Making a bootstrap see the offset charge of a circuit of four Josephson junctions on three islands

Superconducting islands 1, 2 and 3 and the ground, 0, are joined by the junctions 1–3, 2–0 (area 0.5), 2–3 (flux phase π) and 3–0 (area 2). A junction of the default area, 1, has capacitance C and Josephson energy 1, in units of e²/2C. A further capacitance C joins 1–2. H = 4(n − g)ᵀc⁻¹(n − g) + V, where c is the capacitance matrix in units of C, nⱼ = −i ∂/∂φⱼ counts Cooper pairs, with no cut-off, the offset charges are g = (0.2, 0, 0.25), and
  V = −0.5 cos φ₂ − 2 cos φ₃ − cos(φ₁ − φ₃) + cos(φ₂ − φ₃).
Bound the ground energy E₀.

Bounds, including those on the charging energy, ε and the shift, are rounded outwards (lower ones down, upper ones up). Gaps and percentages come from the printed numbers.

Here c = [2, −1, −1; −1, 2.5, −1; −1, −1, 4], so the charging energy at g = 0 is (72n₁² + 80n₁n₂ + 56n₁n₃ + 56n₂² + 48n₂n₃ + 32n₃²)/19. With the offsets it is (1800n₁² + 2000n₁n₂ + 1400n₁n₃ + 1400n₂² + 1200n₂n₃ + 800n₃² − 1070n₁ − 700n₂ − 680n₃ + 192)/475. With uⱼ = exp(iφⱼ), n − g has the same commutators as n, so squares alone can't prove more than the ground energy at g = 0. But charges are integers, which makes each of these products P nonnegative:
  n₁(n₁ − 1), n₂(n₂ − 1), n₃(n₃ − 1), (n₁ + n₂)(n₁ + n₂ − 1), (n₁ + n₃)(n₁ + n₃ − 1), (n₂ + n₃)(n₂ + n₃ − 1), (n₁ − n₃)(n₁ − n₃ + 1), (n₁ − n₂)(n₁ − n₂ − 1), (n₂ − n₃)(n₂ − n₃ + 1), (n₁ + n₂ + n₃)(n₁ + n₂ + n₃ − 1)

Subtracting
  0.4n₁(n₁ − 1) + 0.4(n₁ + n₂ + n₃)(n₁ + n₂ + n₃ − 1)
leaves the charging energy (1420n₁² + 1620n₁n₂ + 1020n₁n₃ + 1210n₂² + 820n₂n₃ + 610n₃² − 690n₁ − 510n₂ − 490n₃ + 192)/475, which is at least 0.1536 for all real n. Its offset can only raise the energy, so E₀ ≥ 0.1536 + min ε, where ε is the local energy of any exp F under (284n₁² + 324n₁n₂ + 204n₁n₃ + 242n₂² + 164n₂n₃ + 122n₃²)/95 + V. Take
  F = 0.06 cos φ₂ + 0.71 cos φ₃ + 0.32 cos(φ₁ − φ₃) − 0.27 cos(φ₂ − φ₃)
  ∂₁F = −0.32 sin(φ₁ − φ₃)
  ∂₂F = −0.06 sin φ₂ + 0.27 sin(φ₂ − φ₃)
  ∂₃F = −0.71 sin φ₃ + 0.32 sin(φ₁ − φ₃) − 0.27 sin(φ₂ − φ₃)
  ε = (−488181 − 45440 cos φ₁ − 253120 cos φ₂ − 1007880 cos φ₃ − 303600 cos(φ₁ − φ₃) + 86400 cos(φ₁ − φ₂) + 4356 cos 2φ₂ + 34932 cos(φ₂ + φ₃) + 375068 cos(φ₂ − φ₃) + 307501 cos 2φ₃ + 15360 cos(φ₁ + φ₂ − φ₃) + 45440 cos(φ₁ − 2φ₃) − 15360 cos(φ₁ − φ₂ − φ₃) − 25920 cos(2φ₂ − φ₃) − 76680 cos(φ₂ − 2φ₃) + 103424 cos(2φ₁ − 2φ₃) − 86400 cos(φ₁ + φ₂ − 2φ₃) + 72900 cos(2φ₂ − 2φ₃))/950000
A sum of squares proves ε ≥ −1.73, so E₀ ≥ −1.5764. On the charge states (0, 0, −1), (0, 0, 0), (0, 0, 1), (0, 1, −1), (1, 0, −1), (1, 0, 0),
  H = [3.52, −1, 0, −0.25, 0, 0; −1, 192/475, −1, 0.5, −0.5, 0; 0, −1, 312/475, 0, 0, −0.5; −0.25, 0.5, 0, 1172/475, 0, 0; 0, −0.5, 0, 0, 1002/475, −1; 0, 0, −0.5, 0, −1, 922/475],
and the vector (0.22, 1, 0.77, −0.14, 0.25, 0.23) gives E₀ ≤ −0.78.

Level L imposes ⟨O†O⟩ ≥ 0 on products of up to L of V's exponentials, or up to L − 1 and one charge, and ⟨O†PO⟩ ≥ 0 on products of up to L − 1. The duals are checked exactly. The gap is the distance to the best upper bound, relative to the shift E₀(g) − E₀(0) ≈ 0.112.

L | free moments | lower bound without P | with P | gap | seconds
1 | 38 | −1.49 | −1.46 | 3.9 | 0.06
2 | 340 | −1.1649 | −1.0505 | 0.20 | 8

A trial state with all |nⱼ| ≤ 9 gives E₀ ≤ −1.028. At g = 0, the last bound without P and a similar trial state put E₀(0) in [−1.1649, −1.1406], so the shift lies in [0.0901, 0.1369]. At level 2 the heaviest term with P is about 0.75 O†PO, with P = (n₁ + n₂ + n₃)(n₁ + n₂ + n₃ − 1) and O ≈ 1 − 0.2u₃ − 0.2u₃⁻¹, rounded to tenths and without any smaller terms.

kept at level 2 (selected cases) | lower bound | part of the full gain
no P | −1.1649 | 0%
only ⟨P⟩ ≥ 0 | −1.1439 | 18.4%
only single islands' P | −1.0932 | 62.7%
only P = n₁(n₁ − 1) | −1.1087 | 49.1%
only P = n₂(n₂ − 1) | −1.1649 | 0%
only P = n₃(n₃ − 1) | −1.1603 | 4.0%
only P = (n₁ + n₂)(n₁ + n₂ − 1) | −1.1273 | 32.9%
only P = (n₁ + n₃)(n₁ + n₃ − 1) | −1.1366 | 24.7%
only P = (n₂ + n₃)(n₂ + n₃ − 1) | −1.1582 | 5.9%
only P = (n₁ + n₂ + n₃)(n₁ + n₂ + n₃ − 1) | −1.1132 | 45.2%
everything | −1.0505 | 100%

The last optimum without P has ⟨n⟩ = g, and its least ⟨P⟩ is ⟨n₁(n₁ − 1)⟩ = −0.086, which no integer charge allows.

As the first offset varies, with the products P shifted to follow it:

g₁ | E₀, from level 2 and a trial state
0 | [−1.147, −1.118]
0.4 | [−0.908, −0.884]
0.6 | [−0.946, −0.913]
0.8 | [−1.102, −1.070]